12 repelling beads joined by 15 springs

Classical beads a to l move in a plane. Each of the springs ab, ak, al, bc, bk, bl, cd, de, ef, fg, gh, gi, gj, hi, hj has the energy r²/2, and each of the 66 pairs of beads adds 1/r, r being their distance. Springs can cross. Enclose the lowest energy E₀.

Bounds are rounded outwards (lower ones down, upper ones up), the best c down, and energies in other dimensions up. Unless stated otherwise, gaps come from the printed bounds.

For any w > 0, 1/r ≥ m(w) − wr²/2 with m = (3/2)w^(1/3), and equality at w = 1/r³. Giving each pair a weight w leaves Σ m(w) plus a quadratic form in the positions, with the matrix Ω = L − L(w), where L is the springs' graph Laplacian and L(w) that of the weights. So Ω ⪰ 0 proves E₀ ≥ Σ m(w).

Equal weights. The degrees are 3, 4, 2, 2, 2, 2, 4, 3, 2, 2, 2, 2, and det(λ − L) = λ(λ − 2)²(λ − 4)²(λ³ − 8λ² + 16λ − 6)(λ⁴ − 10λ³ + 30λ² − 26λ + 2). Its lowest nonzero root, 0.08503, must cover the eigenvalue 12w of L(w), so w = 0.007085 (rounded down) and E₀ ≥ 19.01.

Paths. There are 15, 12, 9, 8, 7, 6, 9 pairs at graph distances D = 1, 2, 3, 4, 5, 6, 7. Try w = c/D³. By Cauchy–Schwarz a pair's r² is at most D times the sum of r² along a shortest path, so it loads each spring there by c/D², shared equally among such paths. The loads, divided by c, are
bc fg: 1 + 4/4 + 4/9 + 4/16 + 4/25 + 6/36 + 9/49 = 3.2048
cd ef: 1 + 2/4 + 5/9 + 5/16 + 7/25 + 6/36 + 9/49 = 2.9984
de: 1 + 2/4 + 3/9 + 8/16 + 7/25 + 6/36 + 9/49 = 2.9637
bk bl gi gj: 1 + (3/2)/4 + 1/9 + 1/16 + 1/25 + 1/36 + 3/49 = 1.6776
ab gh: 1 + 1/4 + 1/9 + 1/16 + 1/25 + 1/36 + 3/49 = 1.5526
ak al hi hj: 1 + (1/2)/4 = 1.125
Loads up to 1 keep Ω ⪰ 0, so c ≈ 0.3120. The unrounded c gives m ≈ 1.0174, 0.5087, 0.3391, 0.2543, 0.2035, 0.1696, 0.1453 and E₀ ≥ 30.20. Testing Ω directly allows c = 0.3631, for 31.76.

Free weights. E is convex in the Gram matrix of the beads, so its minimum in 11 dimensions is easy to find, and its unrounded distances give the best w, here rounded down.
pairs | D | r | w | m | r in 2D
ab gh | 1 | 1.111 | 0.728 | 1.34938 | 1.11
ak al hi hj | 1 | 0.997 | 1 | 1.50000 | 1.00
bc fg | 1 | 1.576 | 0.255 | 0.95120 | 1.58
bk bl gi gj | 1 | 1.196 | 0.583 | 1.25309 | 1.20
cd ef | 1 | 1.466 | 0.317 | 1.02277 | 1.47
de | 1 | 1.451 | 0.327 | 1.03341 | 1.45
ac fh | 2 | 2.687 | 0.0515 | 0.55808 | 2.69
bd eg | 2 | 3.042 | 0.0355 | 0.49299 | 3.04
ce df | 2 | 2.917 | 0.0403 | 0.51427 | 2.92
ck cl fi fj | 2 | 2.508 | 0.0634 | 0.59812 | 2.51
ij kl | 2 | 1.860 | 0.155 | 0.80575 | 1.86
ad eh | 3 | 4.153 | 0.0139 | 0.36066 | 4.15
be dg | 3 | 4.493 | 0.011 | 0.33360 | 4.49
cf | 3 | 4.382 | 0.0118 | 0.34150 | 4.38
dk dl ei ej | 3 | 3.907 | 0.0167 | 0.38341 | 3.91
ae dh | 4 | 5.604 | 0.00568 | 0.26763 | 5.60
bf cg | 4 | 5.958 | 0.00472 | 0.25162 | 5.96
di dj ek el | 4 | 5.327 | 0.00661 | 0.28151 | 5.33
af ch | 5 | 7.070 | 0.00283 | 0.21217 | 7.07
bg | 5 | 7.534 | 0.00233 | 0.19886 | 7.53
ci cj fk fl | 5 | 6.775 | 0.00321 | 0.22127 | 6.78
ag bh | 6 | 8.646 | 0.00154 | 0.17322 | 8.65
bi bj gk gl | 6 | 8.339 | 0.00172 | 0.17972 | 8.34
ah | 7 | 9.757 | 0.00107 | 0.15342 | 9.76
ai aj hk hl | 7 | 9.444 | 0.00118 | 0.15851 | 9.44
ik il jk jl | 7 | 9.135 | 0.00131 | 0.16413 | 9.04–9.23
Ω has the diagonal 0.193, 1.792, 1.184, 1.203, 1.203, 1.184, 1.792, 0.193, 0.167, 0.167, 0.167, 0.167, and exact elimination finds only the positive pivots 0.193, 1.41, 0.849, 0.686, 0.609, 0.514, 0.850, 0.146, 0.006, 0.0004, 0.006. So E₀ ≥ 35.272. Weights of 14 digits (0.01 s) give 35.309493, and with the best of 150 descents in 2D,
35.309493 ≤ E₀ ≤ 35.309564.

Relative to the upper bound, the gap is 46% with equal weights, 14% with paths, 10% with the best c and 0.00020% with free weights. The relaxed optimum spans 3 dimensions (numerically), with Σx² = 168, 1.73, 1.73 along its principal axes. The trial has Σx² = 168, 3.46. Of the gap, from unrounded values, under 0.1% is the quadratic form Ω, and the tangents lose over 99.9%, led by the row of ik (over 99.9%). The best energies found in 1D (41.3497) and in 3D (35.3095) obey the same bound.